Ground-state bootstrap of a chain of quartic oscillators

On the whole of ℝ⁴, with ħ = 1, H = ½(p_x² + p_y² + p_z² + p_w²) + V and
  V = 0.25(x⁴ + y⁴ + z⁴ + w⁴) + [(x² − y²)² + (y² − z²)² + (z² − w²)²].
Bound the ground energy E₀ on both sides.

Bounds, including derived ones, are rounded outwards (lower ones down, upper ones up). Widths, growth factors and percentages come from the printed numbers, and keep two significant digits.

Expanded, V = 1.25x⁴ − 2x²y² + 2.25y⁴ − 2y²z² + 2.25z⁴ − 2z²w² + 1.25w⁴. The ground state is invariant under w → −w, z → −z, y → −y, x → −x and (x, y, z, w) → (w, z, y, x). The partial derivatives of V are
  V_x = 5x³ − 4xy²
  V_y = −4x²y + 9y³ − 4yz²
  V_z = −4y²z + 9z³ − 4zw²
  V_w = −4z²w + 5w³
Stationarity, ⟨[H, O]⟩ = 0, gives
  O = xp_x: ⟨p_x²⟩ = 5⟨x⁴⟩ − 4⟨x²y²⟩
  O = yp_y: ⟨p_y²⟩ = −4⟨x²y²⟩ + 9⟨y⁴⟩ − 4⟨y²z²⟩
So E₀ = ⟨ε⟩, with ε = 3.75x⁴ − 6x²y² + 6.75y⁴ − 6y²z² + 6.75z⁴ − 6z²w² + 3.75w⁴.

Every state has ⟨O†O⟩ ≥ 0, and the ground state also has ⟨O†[H, O]⟩ ≥ 0, as O cannot lower its energy. For O = ∂_x + W, with a polynomial W, these are ⟨P⟩ ≥ 0 and ⟨N⟩ ≥ 0, where
  P = xV_x + W² − W_x, N = ½V_xx − 2WV_x + 0.5|∇W|², and likewise in the other variables.

From below:
  O = ∂_x + 0.8x: P₁ = 5x⁴ − 4x²y² + 0.64x² − 0.8
  O = ∂_y + 0.8y: P₂ = −4x²y² + 9y⁴ − 4y²z² + 0.64y² − 0.8
  O = ∂_z + 0.8z: P₃ = −4y²z² + 9z⁴ − 4z²w² + 0.64z² − 0.8
  O = ∂_w + 0.8w: P₄ = −4z²w² + 5w⁴ + 0.64w² − 0.8
  ε − 0.5P₁ − 0.5P₂ − 0.5P₃ − 0.5P₄ = 1.25x⁴ − 2x²y² + 2.25y⁴ − 2y²z² + 2.25z⁴ − 2z²w² + 1.25w⁴ − 0.32x² − 0.32y² − 0.32z² − 0.32w² + 1.6
This equals 1.14 + vᵀGv, where the positive pivots of G's Gaussian elimination show that it is a sum of squares:
  v = (w², z², y², x², 1), G = [1.25, −1, 0, 0, −0.16; −1, 2.25, −1, 0, −0.16; 0, −1, 2.25, −1, −0.16; 0, 0, −1, 1.25, −0.16; −0.16, −0.16, −0.16, −0.16, 0.46], pivots ≈ 1.3, 1.5, 1.6, 0.61, 0.050
Hence E₀ ≥ 1.14.

From above:
  O = ∂_x + 4.1x: N₅ = −41x⁴ + 32.8x²y² + 7.5x² − 2y² + 8.405
  O = ∂_y + 5.5y: N₆ = 44x²y² − 99y⁴ + 44y²z² − 2x² + 13.5y² − 2z² + 15.125
  O = ∂_z + 5.5z: N₇ = 44y²z² − 99z⁴ + 44z²w² − 2y² + 13.5z² − 2w² + 15.125
  O = ∂_w + 4.1w: N₈ = 32.8z²w² − 41w⁴ − 2z² + 7.5w² + 8.405
  −ε − 0.12N₅ − 0.092N₆ − 0.092N₇ − 0.12N₈ = 1.17x⁴ − 1.984x²y² + 2.358y⁴ − 2.096y²z² + 2.358z⁴ − 1.984z²w² + 1.17w⁴ − 0.716x² − 0.818y² − 0.818z² − 0.716w² − 4.8002
This equals −7.3 + vᵀGv:
  v = (w², z², y², x², 1), G = [1.17, −0.992, 0, 0, −0.358; −0.992, 2.358, −1.048, 0, −0.409; 0, −1.048, 2.358, −0.992, −0.409; 0, 0, −0.992, 1.17, −0.358; −0.358, −0.409, −0.409, −0.358, 2.4998], pivots ≈ 1.2, 1.5, 1.6, 0.57, 0.12
Hence E₀ ≤ 7.3.

Give weight 1 to x, y, z and w and weight 2 to each momentum. Both conditions, for all O up to a total weight, and stationarity, for products of two such O, form a semidefinite program in the moments. Its least and greatest ⟨H⟩ bound E₀, and its duals are checked exactly. The width between the bounds is relative to the zero-point energy, E₀ − min V ≈ 2.79.

constraints | free moments | lower | upper | width | seconds
⟨V⟩ with position moments only | 8 | 0 | none | — | 0.06
weight 2, without ⟨O†[H, O]⟩ ≥ 0 | 8 | 1.19 | none | — | 0.1
weight 2 (19 operators) | 8 | 1.19 | 7.16 | 2.1 | 0.1
weight 3 (55 operators) | 22 | 2.759 | 3.10 | 0.12 | 0.5
weight 4 (140 operators) | 51 | 2.78428 | 2.797 | 0.0046 | 2
weight 5 (316 operators) | 109 | 2.785025 | 2.78516 | 4.8×10⁻⁵ | 7
weight 6 (660 operators) | 216 | 2.7850412 | 2.78504256 | 4.9×10⁻⁷ | 76

Trial states give E₀ ≤ 2.809 (Hartree product) and E₀ ≤ 2.7850441 (15 oscillator states a variable). The bootstrap's upper bound passes the first at weight 4.

With constraints left out at weight 4, each bound's distance from the opposite end of the best interval, [2.7850412, 2.78504256], grows by the factor in brackets:

restriction | lower | upper
momenta appear in no product | 2.740 (×59) | 7.16 (×370)
no O above weight 2 mixes three variables | 2.78422 (×1.1) | 2.798 (×1.1)
⟨O†O⟩ only without momenta | 1.61 (×1500) | 3.64 (×71)
⟨O†O⟩ only to weight 3 | 2.762 (×30) | 2.93 (×12)
no O of weight 4 acts on x or w | 2.770 (×20) | 2.95 (×14)

The same constraints bound other means. The further columns are uncertified.

mean of | certified at weight 4 | a loose optimum at weight 2, without ⟨O†[H, O]⟩ ≥ 0 | Hartree product state
x² | [0.3024, 0.3058] | 0.6300 | 0.30
y² | [0.2644, 0.2687] | 0.63 | 0.26
x²y² | [0.0892, 0.0924] | 0.40 | 0.078
y²w² | [0.0804, 0.0841] | 0.40 | 0.078
x⁴ | [0.2437, 0.2462] | 0.3969 | 0.24
p_x² | [0.8595, 0.8638] | 0.40 | 0.87

The loose optimum has ⟨x⁴⟩/⟨x²⟩² = 1.00, as if |x| took a single value, while the true ratio is in [2.606, 2.693]. The variance of y is at least 0.264, so the dipole sum rule makes its polarizability at least 4 × 0.264² ≥ 0.278. A Gaussian with variances 0.28, 0.24, 0.24 and 0.28 gives E₀ ≤ 2.917, above the best upper bound by 4.7% of the zero-point energy.